# Completing a square for each off-diagonal term: one Se–H σ bond and one unpaired electron of SeH at 3.25 Å

SeH, with its nuclei 3.25 Å apart along z. We keep 3 electrons in 3 atom-centred combinations of ROHF/def2-TZVP orbitals of the doublet, and freeze the other 32. They are 1 = p(Se→H), 2 = s(H), 3 = py(Se). Only the repulsion integrals that round to at least 10 millihartree in size are kept, and the mean field of the others is included in h.

H = Σ h_pq E_pq + ½ Σ (pq|rs) (E_pq E_rs − δ_qr E_ps), where E_pq = a†_p↑ a_q↑ + a†_p↓ a_q↓. It is defined by these rounded integrals, in units of 5 millihartree, with h_pq = h_qp and (pq|rs) = (qp|rs) = (rs|pq). Any others are zero.
h11 = −193, h22 = −169, h33 = −190, h12 = −3
(11|11) = 82, (11|22) = 38, (11|33) = 74, (22|22) = 122, (22|33) = 32, (33|33) = 88
(13|13) = 5
(22|12) = −3, (33|12) = −2

Proved bounds are rounded outwards, the gaps between them come from the printed numbers, and a number after “at most” is rounded up. Means, estimates and other approximate numbers below are rounded one at a time, so a list of them can miss its exact total in the last digit, and one that shows as zero may just be small. The bounds and gains that are used to compare choices come from unrounded coefficients, so a proof with rounded ones can differ from them. Choices that are combined are tuned again together, so their gains do not simply add.

The aim is to bound the lowest energy E with two up and one down electron from below, by using the Cauchy–Schwarz inequality to trade every term that moves electrons for terms that only count them.

## A trial state

H is small enough to diagonalize numerically, so we use the ground state and its energy to choose a short trial state, allowing up to nine configurations and 30 determinants in all. For an upper bound, mix these configurations, where |02↑⟩ means a†_2↑ a†_2↓ a†_3↑ acting on the vacuum, and so on:
φ1 = |↑↑↓⟩ − 2|↑↓↑⟩ + |↓↑↑⟩
φ2 = |02↑⟩
φ3 = |20↑⟩
The determinant |↑↑↓⟩ has the energy −193 − 169 − 190 + 38 + 74 + 32 = −408. By the Slater–Condon rules, the lower triangle of ⟨φi|H + 408|φj⟩ is
φ1: −30
φ2: 24, 66
φ3: 15, 0, 57
Take ψ = 20 φ1 − 7 φ2 − 5 φ3. Then ⟨ψ|H + 408|ψ⟩ = −17061 and ⟨ψ|ψ⟩ = 2474, so E ≤ −408 − 17061/2474 ≤ −414.89.

## The terms to pay for

Write a1 = a_1↑ and b1 = a_1↓, x1 = a1†a1 and y1 = b1†b1 for their occupations, x1′ = 1 − x1, and so on. Let D be the part of H that is diagonal in these occupations. Measured from −408, D has the values
|↑↓↑⟩ −5, |↓↑↑⟩ 0, |↑↑↓⟩ 0, |2↑0⟩ 11, |0↑2⟩ 11, |20↑⟩ 57, |02↑⟩ 66, |↑02⟩ 66, |↑20⟩ 75

The amplitude of a single hop can depend on the other occupations. Wherever the hop can act, we can rewrite it by using x + x′ = 1 and the fixed numbers of electrons: the x′ add up to 1 and the y add up to 1. We choose the form whose pieces will be cheapest, which usually means factors that are rarely 1 in ψ:
a2†a1: −3 − 3 y2 − 2 x3 − 2 y3 becomes −5 y1 − 8 y2 − 7 y3
b2†b1: −3 − 3 x2 − 2 x3 − 2 y3 becomes −8 x1′ − 5 x2′ − 6 x3′

The rest of H is then Σ t (X + X†), with these terms.

| term | X | t | 2t ⟨X⟩ in ψ |
| --- | --- | --- | --- |
| 1 | a1†b3†b1a3 | 5 | −1.62 |
| 2 | a3†b3†b1a1 | 5 | 0.00 |
| 3 | y1a2†a1 | −5 | −0.40 |
| 4 | y2a2†a1 | −8 | −1.81 |
| 5 | y3a2†a1 | −7 | 0.00 |
| 6 | x1′b2†b1 | −8 | −0.91 |
| 7 | x2′b2†b1 | −5 | −0.81 |
| 8 | x3′b2†b1 | −6 | 0.00 |

## Choosing how to factor each term

If X = ±A†B, and α and β are positive with αβ ≥ t², then
α A†A + β B†B + t (X + X†) = (αA ± tB)†(αA ± tB)/α + (β − t²/α) B†B ≥ 0.
So the term can be traded for −α A†A − β B†B, which is diagonal. In a state where these two have the means p and q, the best ratio is α/β = q/p, and the trade costs 2|t| √(pq). We want the factoring with the smallest pq, among those with at most two fermion operators in each factor. To estimate p and q, use ψ, adding 0.001 to the probability of every determinant, without normalizing again, so that none is free.

Term 1, a1†b3†b1a3:
(b3a1)†(b1a3): ⟨x1y3⟩ ≈ 0.164 and ⟨x3y1⟩ ≈ 0.174, which costs about 1.69
−(b1†a1)†(b3†a3): ⟨x1y1′⟩ ≈ 0.812 and ⟨x3y3′⟩ ≈ 0.842, which costs about 8.27
(a3†a1)†(b3†b1): ⟨x1x3′⟩ ≈ 0.165 and ⟨y1y3′⟩ ≈ 0.175, which costs about 1.70
(b1†b3)†(a1†a3): ⟨y1′y3⟩ ≈ 0.165 and ⟨x1′x3⟩ ≈ 0.184, which costs about 1.74
−(a3†b3)†(a1†b1): ⟨x3′y3⟩ ≈ 0.163 and ⟨x1′y1⟩ ≈ 0.163, which costs about 1.63
(a3†b1†)†(a1†b3†): ⟨x3′y1′⟩ ≈ 0.164 and ⟨x1′y3′⟩ ≈ 0.183, which costs about 1.73
Take −(a3†b3)†(a1†b1).

Term 3, y1a2†a1:
(b1a2)†(b1a1): ⟨x2y1⟩ ≈ 0.1637 and ⟨x1y1⟩ ≈ 0.0121, which costs about 0.45
−(a1†b1)†(a2†b1): ⟨x1′y1⟩ ≈ 0.16268 and ⟨x2′y1⟩ ≈ 0.01111, which costs about 0.43
(y1)†(a2†a1): ⟨y1⟩ ≈ 0.175 and ⟨x1x2′⟩ ≈ 0.660, which costs about 3.40
(a1†a2)†(y1): ⟨x1′x2⟩ ≈ 0.1845 and ⟨y1⟩ ≈ 0.1748, which costs about 1.80
Take −(a1†b1)†(a2†b1).

Term 4, y2a2†a1:
(b2a2)†(b2a1): ⟨x2y2⟩ ≈ 0.0218 and ⟨x1y2⟩ ≈ 0.6487, which costs about 1.90
−(a1†b2)†(a2†b2): ⟨x1′y2⟩ ≈ 0.0208 and ⟨x2′y2⟩ ≈ 0.6477, which costs about 1.86
(y2)†(a2†a1): ⟨y2⟩ ≈ 0.6695 and ⟨x1x2′⟩ ≈ 0.6598, which costs about 10.63
(a1†a2)†(y2): ⟨x1′x2⟩ ≈ 0.184 and ⟨y2⟩ ≈ 0.670, which costs about 5.62
Take −(a1†b2)†(a2†b2).

Term 5, y3a2†a1:
(b3a2)†(b3a1): ⟨x2y3⟩ ≈ 0.1637 and ⟨x1y3⟩ ≈ 0.1637, which costs about 2.29
−(a1†b3)†(a2†b3): ⟨x1′y3⟩ ≈ 0.001 and ⟨x2′y3⟩ ≈ 0.001, which costs about 0.01
(y3)†(a2†a1): ⟨y3⟩ ≈ 0.16468 and ⟨x1x2′⟩ ≈ 0.65983, which costs about 4.61
(a1†a2)†(y3): ⟨x1′x2⟩ ≈ 0.184 and ⟨y3⟩ ≈ 0.165, which costs about 2.44
Take −(a1†b3)†(a2†b3).

## Balancing the squares

Factor the other terms by the same rule. The bound will be the lowest value of what is left of D, so no determinant may be lowered too far. Each proof is tuned with a small margin for rounding and a slight preference for small α and β, which can lower its bound a little. With the ratios that suit ψ, |↓↑↑⟩ would be left at about −9.2. Shifting the ratios numerically, to make the lowest value as high as possible, gives these.

| term | t | X | α A†A | β B†B | slack in ψ |
| --- | --- | --- | --- | --- | --- |
| 1 | 5 | −(a3†b3)†(a1†b1) | 7 x3′y3 | 3.58 x1′y1 | 0.09 |
| 2 | 5 | −(a1†b3)†(a3†b1) | 5 x1′y3 | 5 x3′y1 | 0.00 |
| 3 | −5 | −(a1†b1)†(a2†b1) | 1.09 x1′y1 | 23 x2′y1 | 0.00 |
| 4 | −8 | −(a1†b2)†(a2†b2) | 45 x1′y2 | 1.43 x2′y2 | 0.01 |
| 5 | −7 | −(a1†b3)†(a2†b3) | 7 x1′y3 | 7 x2′y3 | 0.00 |
| 6 | −8 | (a1†b2)†(a1†b1) | 26.9 x1′y2 | 2.38 x1′y1 | 0.01 |
| 7 | −5 | (a2†b2)†(a2†b1) | 0.63 x2′y2 | 40 x2′y1 | 0.00 |
| 8 | −6 | (a3†b2)†(a3†b1) | 6 x3′y2 | 6 x3′y1 | 0.00 |

What is left of D is
|↑↓↑⟩ −7.06, |↓↑↑⟩ −7.05, |↑↑↓⟩ −7, |2↑0⟩ 0, |0↑2⟩ −1, |20↑⟩ −6, |02↑⟩ −5.9, |↑02⟩ 59, |↑20⟩ 69
Its lowest value gives E ≥ −408 − 7.06 = −415.06. That is at most 0.17 below the upper bound. The slacks in the table account for 0.11, and determinants that are left above the lowest for 0.05. Rounding accounts for the remaining 0.01.

We also scan for better squares, and try two candidates, but none raises the bound by as much as 0.01 (computed, not proved).

## Result

So −415.06 ≤ E ≤ −414.89 is proved for this Hamiltonian. The window is 0.17 wide (about 0.85 millihartree), against the 1.89 by which the upper bound lies below the lowest determinant. Diagonalizing in floating point gives E ≈ −415.01, which isn't part of the proof.

# The same method for one N–H σ bond and one lone pair of the molecule CCC1=CC1N with the three bonds at N each 24° out of plane

The molecule C₅H₉N (SMILES CCC1=CC1N, with its heavy atoms numbered from the left), with the three bonds at N each 24° out of plane. Bond lengths in Å: N–H14 1.02. We keep 4 electrons in 3 atom-centred combinations of RHF/6-31G orbitals, and freeze the other 42. They are 1 = sp(N→H14), 2 = s(H14), 3 = sp(N). Only the repulsion integrals that round to at least 10 millihartree in size are kept, and the mean field of the others is included in h.

H = Σ h_pq E_pq + ½ Σ (pq|rs) (E_pq E_rs − δ_qr E_ps), where E_pq = a†_p↑ a_q↑ + a†_p↓ a_q↓. It is defined by these rounded integrals, in units of 5 millihartree, with h_pq = h_qp and (pq|rs) = (qp|rs) = (rs|pq). Any others are zero.
h11 = −484, h22 = −327, h33 = −437, h12 = −85, h13 = −29, h23 = −13
(11|11) = 184, (11|22) = 103, (11|33) = 130, (22|22) = 160, (22|33) = 74, (33|33) = 145
(12|12) = 3, (13|13) = 12, (23|23) = 2
(11|13) = 8, (22|12) = 7, (22|13) = 5, (22|23) = −7, (33|12) = −4, (33|13) = 6, (33|23) = 5

The aim is to bound the lowest energy E with two up and two down electrons from below, by using the Cauchy–Schwarz inequality to trade every term that moves electrons for terms that only count them.

## A trial state

H is small enough to diagonalize numerically, so we use the ground state and its energy to choose a short trial state, allowing up to nine configurations and 30 determinants in all. For an upper bound, mix these configurations, where |↑↓2⟩ means a†_1↑ a†_2↓ a†_3↑ a†_3↓ acting on the vacuum, and so on:
φ1 = |↑↓2⟩ − |↓↑2⟩
φ2 = |202⟩
φ3 = |022⟩
φ4 = |↑2↓⟩ − |↓2↑⟩
φ5 = |220⟩
The determinant |↑↓2⟩ has the energy −484 − 327 − 2·437 + 145 + 103 + 2·130 + 2·74 − 12 − 2 = −1043. By the Slater–Condon rules, the lower triangle of ⟨φi|H + 1043|φj⟩ is
φ1: 6
φ2: −186, 26
φ3: −172, 3, 112
φ4: 30, 0, −26, 238
φ5: 0, 2, 12, −22, 171
Take ψ = 48 φ1 + 50 φ2 + 31 φ3 − φ4 − 2 φ5. Then ⟨ψ|H + 1043|ψ⟩ = −1211238 and ⟨ψ|ψ⟩ = 8075, so E ≤ −1043 − 1211238/8075 ≤ −1192.99.

## The terms to pay for

The ground state can be taken even or odd under reversing all spins. Then a term and its mirror image have the same mean, so we add their coefficients, and we average over each determinant and its mirror image. Measured from −1043, D has the values
|↑↓2⟩ 0, |2↑↓⟩ 20, |202⟩ 26, |↑2↓⟩ 107, |022⟩ 112, |220⟩ 171

The amplitude of a single hop can depend on the other occupations. Wherever the hop can act, we can rewrite it by using x + x′ = 1 and the fixed numbers of electrons: the x′ add up to 1 and the y′ add up to 1. We choose the form whose pieces will be cheapest, which usually means factors that are rarely 1 in ψ:
a2†a1: −170 + 14 y2 − 8 x3 − 8 y3 becomes −172 y1′ − 164 y1 − 22 y2′
a3†a1: −58 + 16 y1 + 10 x2 + 10 y2 + 12 y3 becomes −26 y1′ − 20 y2′ − 22 y3′
a3†a2: −26 − 14 y2 + 10 y3 becomes −30 y1′ − 16 y2′ − 40 y3′

The rest of H is then Σ t (X + X†), with these terms.

| term | X | t | 2t ⟨X⟩ in ψ |
| --- | --- | --- | --- |
| 1 | a1†b2†b1a2 | 3 | 1.71 |
| 2 | a1†b3†b1a3 | 12 | 0.00 |
| 3 | a2†b2†b1a1 | 3 | 1.15 |
| 4 | a2†b3†b2a3 | 2 | 0.00 |
| 5 | a3†b3†b1a1 | 12 | −0.18 |
| 6 | a3†b3†b2a2 | 2 | −0.05 |
| 7 | y1a2†a1 | −164 | −97.49 |
| 8 | y1′a2†a1 | −172 | −63.39 |
| 9 | y2′a2†a1 | −22 | −13.08 |
| 10 | y1′a3†a1 | −26 | 0.20 |
| 11 | y2′a3†a1 | −20 | 0.00 |
| 12 | y3′a3†a1 | −22 | −0.01 |
| 13 | y1′a3†a2 | −30 | −0.36 |
| 14 | y2′a3†a2 | −16 | 0.00 |
| 15 | y3′a3†a2 | −40 | 0.00 |

## Choosing how to factor each term

Term 1, a1†b2†b1a2:
(b2a1)†(b1a2): ⟨x1y2⟩ ≈ 0.290 and ⟨x2y1⟩ ≈ 0.290, which costs about 1.74
−(b1†a1)†(b2†a2): ⟨x1y1′⟩ ≈ 0.287 and ⟨x2y2′⟩ ≈ 0.287, which costs about 1.72
(a2†a1)†(b2†b1): ⟨x1x2′⟩ ≈ 0.598 and ⟨y1y2′⟩ ≈ 0.598, which costs about 3.59
(b1†b2)†(a1†a2): ⟨y1′y2⟩ ≈ 0.407 and ⟨x1′x2⟩ ≈ 0.407, which costs about 2.44
−(a2†b2)†(a1†b1): ⟨x2′y2⟩ ≈ 0.287 and ⟨x1′y1⟩ ≈ 0.287, which costs about 1.72
(a2†b1†)†(a1†b2†): ⟨x2′y1′⟩ ≈ 0.286 and ⟨x1′y2′⟩ ≈ 0.286, which costs about 1.72
Take (a2†b1†)†(a1†b2†).

Term 7, y1a2†a1:
(b1a2)†(b1a1): ⟨x2y1⟩ ≈ 0.290 and ⟨x1y1⟩ ≈ 0.314, which costs about 98.98
−(a1†b1)†(a2†b1): ⟨x1′y1⟩ ≈ 0.2874 and ⟨x2′y1⟩ ≈ 0.3116, which costs about 98.16
(y1)†(a2†a1): ⟨y1⟩ ≈ 0.60154 and ⟨x1x2′⟩ ≈ 0.59792, which costs about 196.71
(a1†a2)†(y1): ⟨x1′x2⟩ ≈ 0.4075 and ⟨y1⟩ ≈ 0.6015, which costs about 162.39
Take −(a1†b1)†(a2†b1).

Term 8, y1′a2†a1:
(b1†a2)†(b1†a1): ⟨x2y1′⟩ ≈ 0.12113 and ⟨x1y1′⟩ ≈ 0.28745, which costs about 64.19
−(a1†b1†)†(a2†b1†): ⟨x1′y1′⟩ ≈ 0.12001 and ⟨x2′y1′⟩ ≈ 0.28633, which costs about 63.77
(y1′)†(a2†a1): ⟨y1′⟩ ≈ 0.40746 and ⟨x1x2′⟩ ≈ 0.59792, which costs about 169.79
(a1†a2)†(y1′): ⟨x1′x2⟩ ≈ 0.40746 and ⟨y1′⟩ ≈ 0.40746, which costs about 140.17
Take −(a1†b1†)†(a2†b1†).

Term 10, y1′a3†a1:
(b1†a3)†(b1†a1): ⟨x3y1′⟩ ≈ 0.4063 and ⟨x1y1′⟩ ≈ 0.2874, which costs about 17.77
−(a1†b1†)†(a3†b1†): ⟨x1′y1′⟩ ≈ 0.1200 and ⟨x3′y1′⟩ ≈ 0.0011, which costs about 0.60
(y1′)†(a3†a1): ⟨y1′⟩ ≈ 0.40746 and ⟨x1x3′⟩ ≈ 0.00362, which costs about 2.00
(a1†a3)†(y1′): ⟨x1′x3⟩ ≈ 0.4075 and ⟨y1′⟩ ≈ 0.4075, which costs about 21.19
Take −(a1†b1†)†(a3†b1†).

Term 13, y1′a3†a2:
(b1†a3)†(b1†a2): ⟨x3y1′⟩ ≈ 0.4063 and ⟨x2y1′⟩ ≈ 0.1211, which costs about 13.31
−(a2†b1†)†(a3†b1†): ⟨x2′y1′⟩ ≈ 0.286325 and ⟨x3′y1′⟩ ≈ 0.001124, which costs about 1.08
(y1′)†(a3†a2): ⟨y1′⟩ ≈ 0.4075 and ⟨x2x3′⟩ ≈ 0.0036, which costs about 2.30
(a2†a3)†(y1′): ⟨x2′x3⟩ ≈ 0.5979 and ⟨y1′⟩ ≈ 0.4075, which costs about 29.62
Take −(a2†b1†)†(a3†b1†).

## Balancing the squares

Factor the other terms by the same rule. With the ratios that suit ψ, |2↑↓⟩ would be left at about −395.4. Shifting the ratios numerically, to make the lowest value as high as possible, gives these.

| term | t | X | α A†A | β B†B | slack in ψ |
| --- | --- | --- | --- | --- | --- |
| 1 | 3 | (a2†b1†)†(a1†b2†) | 3 x2′y1′ | 3 x1′y2′ | 3.42 |
| 2 | 12 | (a3†b1†)†(a1†b3†) | 12 x3′y1′ | 12 x1′y3′ | 0.01 |
| 3 | 3 | (a1†b1†)†(a2†b2†) | 4.63 x1′y1′ | 1.95 x2′y2′ | 2.31 |
| 4 | 2 | (a3†b2†)†(a2†b3†) | 2 x3′y2′ | 2 x2′y3′ | 0.00 |
| 5 | 12 | (a1†b1†)†(a3†b3†) | 1.17 x1′y1′ | 124 x3′y3′ | 0.02 |
| 6 | 2 | (a2†b2†)†(a3†b3†) | 0.13 x2′y2′ | 32 x3′y3′ | 0.01 |
| 7 | −164 | −(a1†b1)†(a2†b1) | 169 x1′y1 | 159.15 x2′y1 | 0.03 |
| 8 | −172 | −(a1†b1†)†(a2†b1†) | 260 x1′y1′ | 113.79 x2′y1′ | 0.02 |
| 9 | −22 | −(a1†b2†)†(a2†b2†) | 22.4 x1′y2′ | 21.61 x2′y2′ | 0.00 |
| 10 | −26 | −(a1†b1†)†(a3†b1†) | 5.64 x1′y1′ | 120 x3′y1′ | 0.89 |
| 11 | −20 | −(a1†b2†)†(a3†b2†) | 4 x1′y2′ | 100 x3′y2′ | 1.14 |
| 12 | −22 | −(a1†b3†)†(a3†b3†) | 9.82 x1′y3′ | 49.3 x3′y3′ | 0.01 |
| 13 | −30 | −(a2†b1†)†(a3†b1†) | 4.31 x2′y1′ | 209 x3′y1′ | 0.90 |
| 14 | −16 | −(a2†b2†)†(a3†b2†) | 3.1 x2′y2′ | 82.6 x3′y2′ | 0.96 |
| 15 | −40 | −(a2†b3†)†(a3†b3†) | 12.91 x2′y3′ | 124 x3′y3′ | 0.06 |

What is left of D is
|↑↓2⟩ −159.75, |2↑↓⟩ −159.33, |202⟩ −159.94, |↑2↓⟩ −158.91, |022⟩ −159.44, |220⟩ −158.3
Its lowest value gives E ≥ −1043 − 159.94 = −1202.94. That is at most 9.95 below the upper bound. The slacks in the table account for 9.78, and determinants that are left above the lowest for 0.17.

## Looking for better squares

No ratios can do much better with these squares, because they can't rule out a mixture of determinants with about these probabilities, each including its mirror image, in which the terms lower the energy by as much as the squares allow:
|↑↓2⟩ 0.555, |2↑↓⟩ 0.022, |202⟩ 0.290, |↑2↓⟩ 0.011, |022⟩ 0.121, |220⟩ 0.0011
These are rounded, and any under 0.000001 are left out, so they may not add up to exactly 1.

A new square can help only if it rules that mixture out.
- Another factoring can help only if its pq is smaller for the mixture.
- Putting 1 = a†a + aa† between A† and B, for any spin orbital, gives factors with one more fermion operator, which lower fewer determinants.
- A square of two products lets its term lower the energy, whatever its sign in ψ. If the term doesn't really lower the energy, add a third product that cancels the other two on ψ. Its cross terms change other terms' coefficients.

For each term, we scan all the other factorings, and all the ways to insert 1 just once in its present factoring, to find which cost least for the mixture. We also scan the terms' factors for a third product that cancels well. The candidates are the most promising few of each kind, judged by their costs and by the terms' signs in ψ.

With the best unrounded ratios, the squares so far give about −1202.74. Here are the candidates that the scan picks, with costs from the unrounded probabilities, and each with the rise from that when all the ratios are balanced again (computed, not proved).
1. Factor some of term 3 as −(b1†a2)†(b2†a1). Its cost for the mixture goes from 1.12 to 1.17. Rise: 0.00.
2. Factor some of term 4 as (a3†a2)†(b3†b2). Its cost for the mixture goes from 0.04 to 0.07. Rise: 0.00.
3. Insert y2 + y2′ in term 7, for −(a1†b2b1)†(a2†b2b1) − (a1†b2†b1)†(a2†b2†b1). Its cost for the mixture goes from 95.71 to 95.60. Rise: 0.05.
4. Square a1†b1 + a2†b1 − 0.04 a2†b2 for term 7. That term's full cost for the mixture is 95.71, and it contributes −97.49 in ψ. Rise: 3.28.
5. Square a1†b1† + a2†b1† − 0.35 a1†b2† for term 8. That term's full cost for the mixture is 63.04, and it contributes −63.39 in ψ. Rise: 0.00.
6. Square a1†b2† + a2†b2† − 0.06 a1†b1† for term 9. That term's full cost for the mixture is 12.48, and it contributes −13.08 in ψ. Rise: 0.00.
We add them in turn, largest rise first, and keep up to four that each gain more than 0.03 plus 6% of the gap to the upper bound, both alone and on top of those already kept. If together they close less than 15% of that gap, we keep none.
Take candidate 4, for a bound of about −1199.46.

We scan again, and try six candidates, but none adds enough to keep. The best would raise the bound by about 0.04 (computed, not proved).

## The improved proof

With |A|² = A†A, subtract
75|a1†b1 + a2†b1 − 0.04 a2†b2|², which takes 75 x1′y1 + 75 x2′y1 + 0.12 x2′y2 from D
That leaves t = 0 for term 1, t = −89 for term 7 and t = −19 for term 9.

| term | t | X | α A†A | β B†B | slack in ψ |
| --- | --- | --- | --- | --- | --- |
| 2 | 12 | (a3†b1†)†(a1†b3†) | 12 x3′y1′ | 12 x1′y3′ | 0.01 |
| 3 | 3 | (a1†b1†)†(a2†b2†) | 4.69 x1′y1′ | 1.92 x2′y2′ | 2.30 |
| 4 | 2 | (a3†b2†)†(a2†b3†) | 2 x3′y2′ | 2 x2′y3′ | 0.00 |
| 5 | 12 | (a1†b1†)†(a3†b3†) | 1.2 x1′y1′ | 121 x3′y3′ | 0.02 |
| 6 | 2 | (a2†b2†)†(a3†b3†) | 0.13 x2′y2′ | 31 x3′y3′ | 0.01 |
| 7 | −89 | −(a1†b1)†(a2†b1) | 94.1 x1′y1 | 84.18 x2′y1 | 0.02 |
| 8 | −172 | −(a1†b1†)†(a2†b1†) | 256 x1′y1′ | 115.57 x2′y1′ | 0.05 |
| 9 | −19 | −(a1†b2†)†(a2†b2†) | 19.9 x1′y2′ | 18.15 x2′y2′ | 0.00 |
| 10 | −26 | −(a1†b1†)†(a3†b1†) | 5.73 x1′y1′ | 118 x3′y1′ | 0.90 |
| 11 | −20 | −(a1†b2†)†(a3†b2†) | 4.16 x1′y2′ | 96.2 x3′y2′ | 1.19 |
| 12 | −22 | −(a1†b3†)†(a3†b3†) | 9.96 x1′y3′ | 48.6 x3′y3′ | 0.01 |
| 13 | −30 | −(a2†b1†)†(a3†b1†) | 4.42 x2′y1′ | 204 x3′y1′ | 0.93 |
| 14 | −16 | −(a2†b2†)†(a3†b2†) | 3.18 x2′y2′ | 80.7 x3′y2′ | 0.98 |
| 15 | −40 | −(a2†b3†)†(a3†b3†) | 12.8 x2′y3′ | 125 x3′y3′ | 0.06 |

What is left of D is
|↑↓2⟩ −156.635, |2↑↓⟩ −156.5, |202⟩ −156.56, |↑2↓⟩ −155.53, |022⟩ −155.62, |220⟩ −154.6
Its lowest value gives E ≥ −1043 − 156.635 = −1199.635. That is at most 6.65 below the upper bound. The slacks in the table account for 6.48, the squares of three products for 0.01, and determinants that are left above the lowest for 0.15. Rounding accounts for the remaining 0.01.

## Result

So, rounding outwards, −1199.64 ≤ E ≤ −1192.99 is proved for this Hamiltonian. The window is 6.65 wide (about 33 millihartree), against the 149.99 by which the upper bound lies below the lowest determinant. Diagonalizing in floating point gives E ≈ −1193.01, which isn't part of the proof.

# The same method for 4 electrons in 4 orbitals of formaldehyde oxide with its H4–C–O2–O3 dihedral at 85°

Formaldehyde oxide (CH₂O₂, SMILES C=[O+][O-], with its heavy atoms numbered from the left), turned about its C–O2 bond so that the dihedral H4–C–O2–O3 is 85° (from 0°). Bond lengths in Å: C–O2 1.25; C–H5 1.08. We keep 4 electrons in 4 localized RHF/6-31G orbitals, and freeze the other 20. Filled in the mean field: 1 = σ(C–H5), 2 = p(O2). Empty: 3 = π*(C–O2), 4 = σ*(C–H5). Only the repulsion integrals that round to at least 40 millihartree in size are kept, and the mean field of the others is included in h.

H = Σ h_pq E_pq + ½ Σ (pq|rs) (E_pq E_rs − δ_qr E_ps), where E_pq = a†_p↑ a_q↑ + a†_p↓ a_q↓. It is defined by these rounded integrals, in units of 5 millihartree, with h_pq = h_qp and (pq|rs) = (qp|rs) = (rs|pq). Any others are zero.
h11 = −430, h22 = −401, h33 = −344, h44 = −245, h12 = 16, h14 = −19, h24 = −13, h34 = −5
(11|11) = 143, (11|22) = 62, (11|33) = 93, (11|44) = 129, (22|22) = 158, (22|33) = 90, (22|44) = 63, (33|33) = 108, (33|44) = 89, (44|44) = 128
(13|13) = 8, (14|14) = 32
(22|14) = 9, (22|24) = 13, (33|14) = 21

The aim is to bound the lowest energy E with two up and two down electrons from below, by using the Cauchy–Schwarz inequality to trade every term that moves electrons for terms that only count them.

## A trial state

H is small enough to diagonalize numerically, so we use the ground state and its energy to choose a short trial state, allowing up to nine configurations and 30 determinants in all. For an upper bound, mix these configurations, where |2200⟩ means a†_1↑ a†_1↓ a†_2↑ a†_2↓ acting on the vacuum, and so on:
φ1 = |2200⟩
φ2 = |0202⟩
φ3 = |0220⟩
The determinant |2200⟩ has the energy −2·430 − 2·401 + 143 + 158 + 4·62 = −1113. By the Slater–Condon rules, the lower triangle of ⟨φi|H + 1113|φj⟩ is
φ1: 0
φ2: 32, 359
φ3: 8, 0, 249
Take ψ = 100 φ1 − 9 φ2 − 3 φ3. Then ⟨ψ|H + 1113|ψ⟩ = −31080 and ⟨ψ|ψ⟩ = 10090, so E ≤ −1113 − 31080/10090 ≤ −1116.08.

## The terms to pay for

The ground state can be taken even or odd under reversing all spins. Then a term and its mirror image have the same mean, so we add their coefficients, and we average over each determinant and its mirror image. Measured from −1113, D has the values
|2200⟩ 0, |2↑↓0⟩ 43, |↑2↓0⟩ 92, |↑↓20⟩ 122, |2↑0↓⟩ 163, |2020⟩ 172, |↑20↓⟩ 173, |↑↓↓↑⟩ 187, |↑↓↑↓⟩ 211, |↑↑↓↓⟩ 219, |0220⟩ 249, |02↑↓⟩ 275, |20↑↓⟩ 300, |0↑2↓⟩ 308, |↑↓02⟩ 334, |↑02↓⟩ 343, |0202⟩ 359, |0↑↓2⟩ 400, |↑0↓2⟩ 474, |2002⟩ 486, |0022⟩ 527

The amplitude of a single hop can depend on the other occupations. Wherever the hop can act, we can rewrite it by using x + x′ = 1 and the fixed numbers of electrons: the x add up to 2 and the y add up to 2. We choose the form whose pieces will be cheapest, which usually means factors that are rarely 1 in ψ:
a2†a1: 32 becomes 32 x3′ + 32 x3
a4†a1: −38 + 18 x2 + 18 y2 + 42 x3 + 42 y3 becomes −2 y1 + 24 x2′ − 16 y2′ + 40 y3 − 2 y4
a4†a2: −26 + 26 y2 becomes −26 y2′
a4†a3: −10 becomes −10 x1′ − 10 x1

The rest of H is then Σ t (X + X†), with these terms.

| term | X | t | 2t ⟨X⟩ in ψ |
| --- | --- | --- | --- |
| 1 | a1†b3†b1a3 | 8 | 0.00 |
| 2 | a1†b4†b1a4 | 32 | 0.00 |
| 3 | a3†b3†b1a1 | 8 | −0.48 |
| 4 | a4†b4†b1a1 | 32 | −5.71 |
| 5 | x3a2†a1 | 32 | 0.00 |
| 6 | x3′a2†a1 | 32 | 0.00 |
| 7 | y1a4†a1 | −2 | 0.00 |
| 8 | x2′a4†a1 | 24 | 0.00 |
| 9 | y2′a4†a1 | −16 | 0.00 |
| 10 | y3a4†a1 | 40 | 0.00 |
| 11 | y4a4†a1 | −2 | 0.00 |
| 12 | y2′a4†a2 | −26 | 0.00 |
| 13 | x1a4†a3 | −10 | 0.00 |
| 14 | x1′a4†a3 | −10 | 0.00 |

## Choosing how to factor each term

Term 2, a1†b4†b1a4:
(b4a1)†(b1a4): ⟨x1y4⟩ ≈ 0.009 and ⟨x4y1⟩ ≈ 0.009, which costs about 0.58
−(b1†a1)†(b4†a4): ⟨x1y1′⟩ ≈ 0.009 and ⟨x4y4′⟩ ≈ 0.009, which costs about 0.58
(a4†a1)†(b4†b1): ⟨x1x4′⟩ ≈ 1.0031 and ⟨y1y4′⟩ ≈ 1.0031, which costs about 64.20
(b1†b4)†(a1†a4): ⟨y1′y4⟩ ≈ 0.020 and ⟨x1′x4⟩ ≈ 0.020, which costs about 1.28
−(a4†b4)†(a1†b1): ⟨x4′y4⟩ ≈ 0.009 and ⟨x1′y1⟩ ≈ 0.009, which costs about 0.58
(a4†b1†)†(a1†b4†): ⟨x4′y1′⟩ ≈ 0.0099 and ⟨x1′y4′⟩ ≈ 0.0099, which costs about 0.63
Take (b4a1)†(b1a4).

Term 4, a4†b4†b1a1:
(b4a4)†(b1a1): ⟨x4y4⟩ ≈ 0.01703 and ⟨x1y1⟩ ≈ 1.00008, which costs about 8.35
−(b1†a4)†(b4†a1): ⟨x4y1′⟩ ≈ 0.01703 and ⟨x1y4′⟩ ≈ 1.00008, which costs about 8.35
(a1†a4)†(b4†b1): ⟨x1′x4⟩ ≈ 0.02003 and ⟨y1y4′⟩ ≈ 1.00308, which costs about 9.07
(b1†b4)†(a4†a1): ⟨y1′y4⟩ ≈ 0.02003 and ⟨x1x4′⟩ ≈ 1.00308, which costs about 9.07
−(a1†b4)†(a4†b1): ⟨x1′y4⟩ ≈ 0.01703 and ⟨x4′y1⟩ ≈ 1.00008, which costs about 8.35
(a1†b1†)†(a4†b4†): ⟨x1′y1′⟩ ≈ 0.0179 and ⟨x4′y4′⟩ ≈ 1.0010, which costs about 8.57
Take (b4a4)†(b1a1).

Term 10, y3a4†a1:
(b3a4)†(b3a1): ⟨x4y3⟩ ≈ 0.009 and ⟨x1y3⟩ ≈ 0.009, which costs about 0.72
−(a1†b3)†(a4†b3): ⟨x1′y3⟩ ≈ 0.0099 and ⟨x4′y3⟩ ≈ 0.0099, which costs about 0.79
(y3)†(a4†a1): ⟨y3⟩ ≈ 0.01889 and ⟨x1x4′⟩ ≈ 1.00308, which costs about 11.01
(a1†a4)†(y3): ⟨x1′x4⟩ ≈ 0.020 and ⟨y3⟩ ≈ 0.019, which costs about 1.56
Take (b3a4)†(b3a1).

Term 12, y2′a4†a2:
(b2†a4)†(b2†a2): ⟨x4y2′⟩ ≈ 0.009 and ⟨x2y2′⟩ ≈ 0.009, which costs about 0.47
−(a2†b2†)†(a4†b2†): ⟨x2′y2′⟩ ≈ 0.009 and ⟨x4′y2′⟩ ≈ 0.009, which costs about 0.47
(y2′)†(a4†a2): ⟨y2′⟩ ≈ 0.018 and ⟨x2x4′⟩ ≈ 1.004, which costs about 6.99
(a2†a4)†(y2′): ⟨x2′x4⟩ ≈ 0.012 and ⟨y2′⟩ ≈ 0.018, which costs about 0.76
Take (b2†a4)†(b2†a2).

## Balancing the squares

Factor the other terms by the same rule. With the ratios that suit ψ, |↑↓20⟩ would be left at about −55.6. Shifting the ratios numerically, to make the lowest value as high as possible, gives these.

| term | t | X | α A†A | β B†B | slack in ψ |
| --- | --- | --- | --- | --- | --- |
| 1 | 8 | (b3a1)†(b1a3) | 8 x1y3 | 8 x3y1 | 0.00 |
| 2 | 32 | (b4a1)†(b1a4) | 32 x1y4 | 32 x4y1 | 0.00 |
| 3 | 8 | (b3a3)†(b1a1) | 55 x3y3 | 1.17 x1y1 | 0.73 |
| 4 | 32 | (b4a4)†(b1a1) | 208 x4y4 | 4.93 x1y1 | 0.85 |
| 5 | 32 | (a3a2)†(a3a1) | 60.8 x2x3 | 16.85 x1x3 | 0.05 |
| 6 | 32 | −(a1†a3†)†(a2†a3†) | 32 x1′x3′ | 32 x2′x3′ | 0.26 |
| 7 | −2 | (b1a4)†(b1a1) | 19 x4y1 | 0.22 x1y1 | 0.22 |
| 8 | 24 | (a1†a2†)†(a2†a4†) | 74.9 x1′x2′ | 7.7 x2′x4′ | 0.00 |
| 9 | −16 | (b2†a4)†(b2†a1) | 21.1 x4y2′ | 12.14 x1y2′ | 0.00 |
| 10 | 40 | (b3a4)†(b3a1) | 124 x4y3 | 12.91 x1y3 | 0.00 |
| 11 | −2 | (b4a4)†(b4a1) | 1.34 x4y4 | 3 x1y4 | 0.01 |
| 12 | −26 | (b2†a4)†(b2†a2) | 46.1 x4y2′ | 14.67 x2y2′ | 0.00 |
| 13 | −10 | (a4a1)†(a3a1) | 17.7 x1x4 | 5.65 x1x3 | 0.00 |
| 14 | −10 | −(a1†a3†)†(a1†a4†) | 9.35 x1′x3′ | 10.7 x1′x4′ | 0.08 |

What is left of D is
|2200⟩ −6.32, |2↑↓0⟩ −6.28, |↑2↓0⟩ 41.795, |↑↓20⟩ −5.64, |2↑0↓⟩ 75.425, |2020⟩ 39.43, |↑20↓⟩ 109.325, |↑↓↓↑⟩ 42.61, |↑↓↑↓⟩ 29.29, |↑↑↓↓⟩ 110.69, |0220⟩ 122.5, |02↑↓⟩ 156.575, |20↑↓⟩ 88.535, |0↑2↓⟩ 110.465, |↑↓02⟩ −4.8, |↑02↓⟩ 76.325, |0202⟩ 108.31, |0↑↓2⟩ 29.6, |↑0↓2⟩ 9.635, |2002⟩ 55.3, |0022⟩ −3.44
Its lowest value gives E ≥ −1113 − 6.32 = −1119.32. That is at most 3.24 below the upper bound. The slacks in the table account for 2.20, and determinants that are left above the lowest for 1.04.

## Looking for better squares

No ratios can do much better with these squares, because they can't rule out a mixture of determinants with about these probabilities, each including its mirror image, in which the terms lower the energy by as much as the squares allow:
|2200⟩ 0.917, |2↑↓0⟩ 0.043, |↑↓20⟩ 0.017, |↑↓02⟩ 0.019, |0022⟩ 0.0031
These are rounded, and any under 0.000001 are left out, so they may not add up to exactly 1.

With the best unrounded ratios, the squares so far give about −1119.24. Here are the candidates that the scan picks, with costs from the unrounded probabilities, and each with the rise from that when all the ratios are balanced again (computed, not proved).
1. Factor some of term 3 as (a1†b1†)†(a3†b3†). Its cost for the mixture goes from 2.21 to 0.86. Rise: 0.51.
2. Factor some of term 4 as (a1†b1†)†(a4†b4†). Its cost for the mixture goes from 9.40 to 3.51. Rise: 1.13.
3. Insert x1 + x1′ in term 4, for −(a1†b4a4)†(x1b1). Its cost for the mixture goes from 9.40 to 7.09. Rise: 1.18.
4. Insert y2 + y2′ in term 5, for (b2a3a2)†(b2a3a1) + (b2†a3a2)†(b2†a3a1). Its cost for the mixture goes from 1.02 to 0.00. Rise: 0.44.
5. Insert y4 + y4′ in term 10, for (b4b3a4)†(b4b3a1) + (b4†b3a4)†(b4†b3a1). Its cost for the mixture goes from 0.77 to 0.00. Rise: 0.21.
6. Square b4a4 − b4a1 + 0.09 b1a1 for term 11. That term's full cost for the mixture is 0.06, and it contributes 0.00 in ψ. Rise: 0.06.
Take candidates 3 and 4, for a bound of about −1117.63. The other large rises overlap with these.

What can't be ruled out now is a mixture of determinants with about these probabilities, each including its mirror image, in which the terms lower the energy by as much as the squares allow:
|2200⟩ 0.910, |2↑↓0⟩ 0.073, |↑2↓0⟩ 0.0034, |↑↓02⟩ 0.0012, |0022⟩ 0.012
These are rounded, and any under 0.000001 are left out, so they may not add up to exactly 1.

With the best unrounded ratios, the squares so far give about −1117.63. Here are the candidates that the scan picks, with costs from the unrounded probabilities, and each with the rise from that when all the ratios are balanced again (computed, not proved).
1. Factor some of term 1 as (a3†b1†)†(a1†b3†). Its cost for the mixture goes from 0.61 to 0.04. Rise: 0.29.
2. Insert x4 + x4′ in term 3, for (b3a4a3)†(b1a4a1) + (a4†b3a3)†(a4†b1a1). Its cost for the mixture goes from 1.77 to 0.00. Rise: 0.17.
3. Factor some of term 4 as (a1†b1†)†(a4†b4†). Its cost for the mixture goes from 7.24 to 7.08. Rise: 0.01.
4. Insert y1 + y1′ in term 8, for (a1†a2†b1)†(a2†a4†b1) + (a1†a2†b1†)†(a2†a4†b1†). Its cost for the mixture goes from 1.02 to 0.00. Rise: 0.29.
5. Insert x2 + x2′ in term 10, for −(b3a4a2)†(b3a2a1) + (a2†b3a4)†(a2†b3a1). Its cost for the mixture goes from 1.74 to 0.00. Rise: 0.12.
6. Square b4a4 − b4a1 + 0.09 b1a1 for term 11. That term's full cost for the mixture is 0.01, and it contributes 0.00 in ψ. Rise: 0.02.
Take candidate 4, for a bound of about −1117.34.

We allow only two rounds, so we stop here.

## The improved proof

| term | t | X | α A†A | β B†B | slack in ψ |
| --- | --- | --- | --- | --- | --- |
| 1 | 8 | (b3a1)†(b1a3) | 8 x1y3 | 8 x3y1 | 0.00 |
| 2 | 32 | (b4a1)†(b1a4) | 32 x1y4 | 32 x4y1 | 0.00 |
| 3 | 8 | (b3a3)†(b1a1) | 65 x3y3 | 0.99 x1y1 | 0.56 |
| 4 | 32 | −(a1†b4a4)†(x1b1) | 308 x1′x4y4 | 3.33 x1y1 | 0.06 |
| 5 | 32 | (b2a3a2)†(b2a3a1) | 141 x2x3y2 | 7.27 x1x3y2 | 0.13 |
| 5 | 32 | (b2†a3a2)†(b2†a3a1) | 23.33 x2x3y2′ | 43.9 x1x3y2′ | 0.00 |
| 6 | 32 | −(a1†a3†)†(a2†a3†) | 12.05 x1′x3′ | 85 x2′x3′ | 0.10 |
| 7 | −2 | (b1a4)†(b1a1) | 70 x4y1 | 0.06 x1y1 | 0.06 |
| 8 | 24 | (a1†a2†b1)†(a2†a4†b1) | 138 x1′x2′y1 | 4.18 x2′x4′y1 | 0.00 |
| 8 | 24 | (a1†a2†b1†)†(a2†a4†b1†) | 26.1 x1′x2′y1′ | 22.07 x2′x4′y1′ | 0.00 |
| 9 | −16 | (b2†a4)†(b2†a1) | 17.3 x4y2′ | 14.8 x1y2′ | 0.00 |
| 10 | 40 | (b3a4)†(b3a1) | 64 x4y3 | 25 x1y3 | 0.00 |
| 11 | −2 | (b4a4)†(b4a1) | 0.54 x4y4 | 7.5 x1y4 | 0.00 |
| 12 | −26 | (b2†a4)†(b2†a2) | 41.8 x4y2′ | 16.18 x2y2′ | 0.00 |
| 13 | −10 | (a4a1)†(a3a1) | 39.8 x1x4 | 2.52 x1x3 | 0.00 |
| 14 | −10 | −(a1†a3†)†(a1†a4†) | 10.6 x1′x3′ | 9.44 x1′x4′ | 0.09 |

What is left of D is
|2200⟩ −4.38, |2↑↓0⟩ −4.355, |↑2↓0⟩ −3.72, |↑↓20⟩ −3.905, |2↑0↓⟩ 9.98, |2020⟩ −3.78, |↑20↓⟩ 90.925, |↑↓↓↑⟩ 47.625, |↑↓↑↓⟩ 43.355, |↑↑↓↓⟩ 43.26, |0220⟩ 33.56, |02↑↓⟩ 156.455, |20↑↓⟩ 40.32, |0↑2↓⟩ 173.475, |↑↓02⟩ −2.655, |↑02↓⟩ 14.555, |0202⟩ 27.81, |0↑↓2⟩ −2.555, |↑0↓2⟩ −1.69, |2002⟩ 140.88, |0022⟩ 4.26
Its lowest value gives E ≥ −1113 − 4.38 = −1117.38. That is at most 1.30 below the upper bound. The slacks in the table account for 1.00, and determinants that are left above the lowest for 0.29. Rounding accounts for the remaining 0.01.

## Result

So −1117.38 ≤ E ≤ −1116.08 is proved for this Hamiltonian. The window is 1.30 wide (about 6.5 millihartree), against the 3.08 by which the upper bound lies below the lowest determinant. Diagonalizing in floating point gives E ≈ −1116.11, which isn't part of the proof.